3 bosons with Coulomb and linear forces in 3D

In the 3D continuum (ħ = 1), 3 bosons have H = Σ pᵢ²/2 + Σ (−1/rᵢⱼ + rᵢⱼ/10), with 3 pairs. Bound the lowest energy E at zero total momentum.

Final and intermediate bounds are rounded outwards (lower ones down, upper ones up), with their coefficients rounded in the safe direction. Gaps come from the printed numbers.

1. Hall and Post's identity. At zero total momentum Σ pᵢ² = Σ (pᵢ − pⱼ)²/3, so H is 2/3 of a sum over pairs of h = −∇² − 3/(2r) + 0.15r.

2. A Coulomb envelope. Positive powers of r are convex in 1/r, so they lie above their tangents, and −∇² − g/r ≥ −g²/(2ℓ + 2)² at angular momentum ℓ.
Touching at r = 1.2, h ≥ −∇² + 0.36 − 1.716/r ≥ 0.36 − 1.716²/4 ≥ −0.3762.
So E ≥ 2(−0.3762) ≥ −0.753.

3. Local energies. If φu > 0 and Q = r(h − ε)(φu)/φ ≥ 0, then h ≥ ε at that angular momentum, by Barta's inequality. The polynomial u is the series solution of Q = 0, cut off and rounded down.
ε = −0.324, φ = exp(−1.1r): Q = −ru″ − (2 − 2.2r)u′ + (0.7 − 0.886r + 0.15r²)u.
Then u = 1 + 0.35r gives Q ≥ 0.129r − 0.161r² + 0.0525r³ ≥ 0, as 0.161² ≤ 4·0.129·0.0525.
ε = −0.305, φ = exp(−1.3r): Q = −ru″ − (2 − 2.6r)u′ + (1.1 − 1.385r + 0.15r²)u.
Then u = 1 + 0.55r + 0.1083r² gives Q ≥ 0.0002r + 0.07054r² − 0.067496r³ + 0.016245r⁴ ≥ 0, as 0.067496² ≤ 4·0.07054·0.016245.
ε = −0.301, φ = exp(−1.4r): Q = −ru″ − (2 − 2.8r)u′ + (1.3 − 1.659r + 0.15r²)u.
Then u = 1 + 0.65r + 0.1676r² + 0.01900r³ gives Q ≥ 0.0004r + 0.00009r² + 0.0037516r³ − 0.006381r⁴ + 0.00285r⁵ ≥ 0, as 0.006381² ≤ 4·0.0037516·0.00285.
ε = −0.2971, φ = exp(−1.7r): Q = −ru″ − (2 − 3.4r)u′ + (1.9 − 2.5929r + 0.15r²)u.
Then u = 1 + 0.95r + 0.4070r² + 0.1023r³ + 0.01625r⁴ + 0.001589r⁵ + 0.00007720r⁶ gives Q ≥ 0.0001r + 0.000045r² + 0.0000197r³ + 0.00000133r⁴ + 0.000000075r⁵ + 0.000038941r⁶ + 0.000038178r⁷ + 0.00001158r⁸ ≥ 0.
The first polynomial gives E ≥ 2(−0.324) = −0.648, and the last E ≥ 2(−0.2971) ≥ −0.595.

4. A trial state. With all 3 in exp(−r²/2), the relative motion has the oscillator energy 3, half of it kinetic, and Σ⟨1/rᵢⱼ⟩ = 3·√(2/π) ≥ 2.3936 and Σ⟨rᵢⱼ⟩ = 3·2√(2/π) ≤ 4.7874.

5. The upper bound. Stretching that state by t gives ⟨H⟩ ≤ 3/(2t²) − 2.3936/t + 0.47874t. At t = 1.03, E ≤ −0.416.

Result: −0.595 ≤ E ≤ −0.416. Relative to the trial state's kinetic energy, (3/2)/1.03² ≈ 1.41, the gaps are 23.9% (Coulomb envelope), 16.5% (first polynomial) and 12.7% (last polynomial). The pair's numerical solution, which guided each ε, would give −0.591 (uncertified).

Second case. 3 bosons have H = Σ pᵢ²/2 + Σ (−1/rᵢⱼ + rᵢⱼ/4), with 3 pairs.

1. Hall and Post's identity. At zero total momentum Σ pᵢ² = Σ (pᵢ − pⱼ)²/3, so H is 2/3 of a sum over pairs of h = −∇² − 3/(2r) + 3r/8.

2. A Coulomb envelope.
Touching at r = 1, h ≥ −∇² + 0.75 − 1.875/r ≥ 0.75 − 1.875²/4 ≥ −0.1290.
So E ≥ 2(−0.1290) = −0.258.

3. Local energies.
ε = −0.03, φ = exp(−1.3r): Q = −ru″ − (2 − 2.6r)u′ + (1.1 − 1.66r + 0.375r²)u.
Then u = 1 + 0.55r gives Q ≥ 0.375r − 0.538r² + 0.206r³ ≥ 0, as 0.538² ≤ 4·0.375·0.206.
ε = 0.014, φ = exp(−1.6r): Q = −ru″ − (2 − 3.2r)u′ + (1.7 − 2.574r + 0.375r²)u.
Then u = 1 + 0.85r + 0.265r² gives Q ≥ 0.001r + 0.3336r² − 0.3634r³ + 0.09937r⁴ ≥ 0, as 0.3634² ≤ 4·0.3336·0.09937.
ε = 0.031, φ = exp(−1.8r): Q = −ru″ − (2 − 3.6r)u′ + (2.1 − 3.271r + 0.375r²)u.
Then u = 1 + 1.05r + 0.452r² + 0.0953r³ gives Q ≥ 0.002r + 0.00045r² + 0.1446r³ − 0.1423r⁴ + 0.03573r⁵ ≥ 0, as 0.1423² ≤ 4·0.1446·0.03573.
ε = 0.0411, φ = exp(−2.2r): Q = −ru″ − (2 − 4.4r)u′ + (2.9 − 4.8811r + 0.375r²)u.
Then u = 1 + 1.45r + 0.9506r² + 0.3682r³ + 0.09158r⁴ + 0.01455r⁵ + 0.001270r⁶ gives Q ≥ 0.0003r + 0.001025r² + 0.00019634r³ + 0.00014398r⁴ + 0.000018862r⁵ + 0.00053349r⁶ − 0.00074275r⁷ + 0.00047625r⁸ ≥ 0, as 0.00074275² ≤ 4·0.00053349·0.00047625.
The first polynomial gives E ≥ 2(−0.03) = −0.06, and the last E ≥ 2·0.0411 ≥ 0.082.

4. A trial state. As in the last case.

5. The upper bound. Stretching that state by t gives ⟨H⟩ ≤ 3/(2t²) − 2.3936/t + 1.1969t. At t = 0.9, E ≤ 0.270.

Result: 0.082 ≤ E ≤ 0.270. Relative to the trial state's kinetic energy, (3/2)/0.9² ≈ 1.85, the gaps are 28.5% (Coulomb envelope), 17.8% (first polynomial) and 10.2% (last polynomial). The pair's numerical solution would give 0.088 (uncertified).

Third case. 3 bosons have H = Σ pᵢ²/2 + Σ (−1/rᵢⱼ + rᵢⱼ), with 3 pairs.

1. Hall and Post's identity. At zero total momentum Σ pᵢ² = Σ (pᵢ − pⱼ)²/3, so H is 2/3 of a sum over pairs of h = −∇² − 3/(2r) + 3r/2.

2. A Coulomb envelope.
Touching at r = 0.8, h ≥ −∇² + 2.4 − 2.46/r ≥ 2.4 − 2.46²/4 = 0.8871.
So E ≥ 2·0.8871 ≥ 1.774.

3. Local energies.
ε = 1.14, φ = exp(−1.7r): Q = −ru″ − (2 − 3.4r)u′ + (1.9 − 4.03r + 1.5r²)u.
Then u = 1 + 0.95r gives Q ≥ r − 2.33r² + 1.42r³ ≥ 0, as 2.33² ≤ 4·1.00·1.42.
ε = 1.28, φ = exp(−2.2r): Q = −ru″ − (2 − 4.4r)u′ + (2.9 − 6.12r + 1.5r²)u.
Then u = 1 + 1.45r + 0.744r² gives Q ≥ 0.001r + 1.330r² − 2.379r³ + 1.116r⁴ ≥ 0, as 2.379² ≤ 4·1.330·1.116.
ε = 1.34, φ = exp(−2.6r): Q = −ru″ − (2 − 5.2r)u′ + (3.7 − 8.1r + 1.5r²)u.
Then u = 1 + 1.85r + 1.394r² + 0.5142r³ gives Q ≥ 0.001r + 1.4076r³ − 2.0741r⁴ + 0.7713r⁵ ≥ 0, as 2.0741² ≤ 4·1.4076·0.7713.
ε = 1.360, φ = exp(−2.9r): Q = −ru″ − (2 − 5.8r)u′ + (4.3 − 9.77r + 1.5r²)u.
Then u = 1 + 2.15r + 1.990r² + 1.011r³ + 0.2860r⁴ gives Q ≥ 0.005r + 0.0035r² + 0.0014r³ + 0.97253r⁴ − 1.2778r⁵ + 0.429r⁶ ≥ 0, as 1.2778² ≤ 4·0.97253·0.429.
The first polynomial gives E ≥ 2·1.14 = 2.28, and the last E ≥ 2·1.360 = 2.72.

4. A trial state. As in the last case.

5. The upper bound. Stretching that state by t gives ⟨H⟩ ≤ 3/(2t²) − 2.3936/t + 4.7874t. At t = 0.67, E ≤ 2.977.

Result: 2.72 ≤ E ≤ 2.977. Relative to the trial state's kinetic energy, (3/2)/0.67² ≈ 3.34, the gaps are 36.0% (Coulomb envelope), 20.9% (first polynomial) and 7.7% (last polynomial). The pair's numerical solution would give 2.768 (uncertified).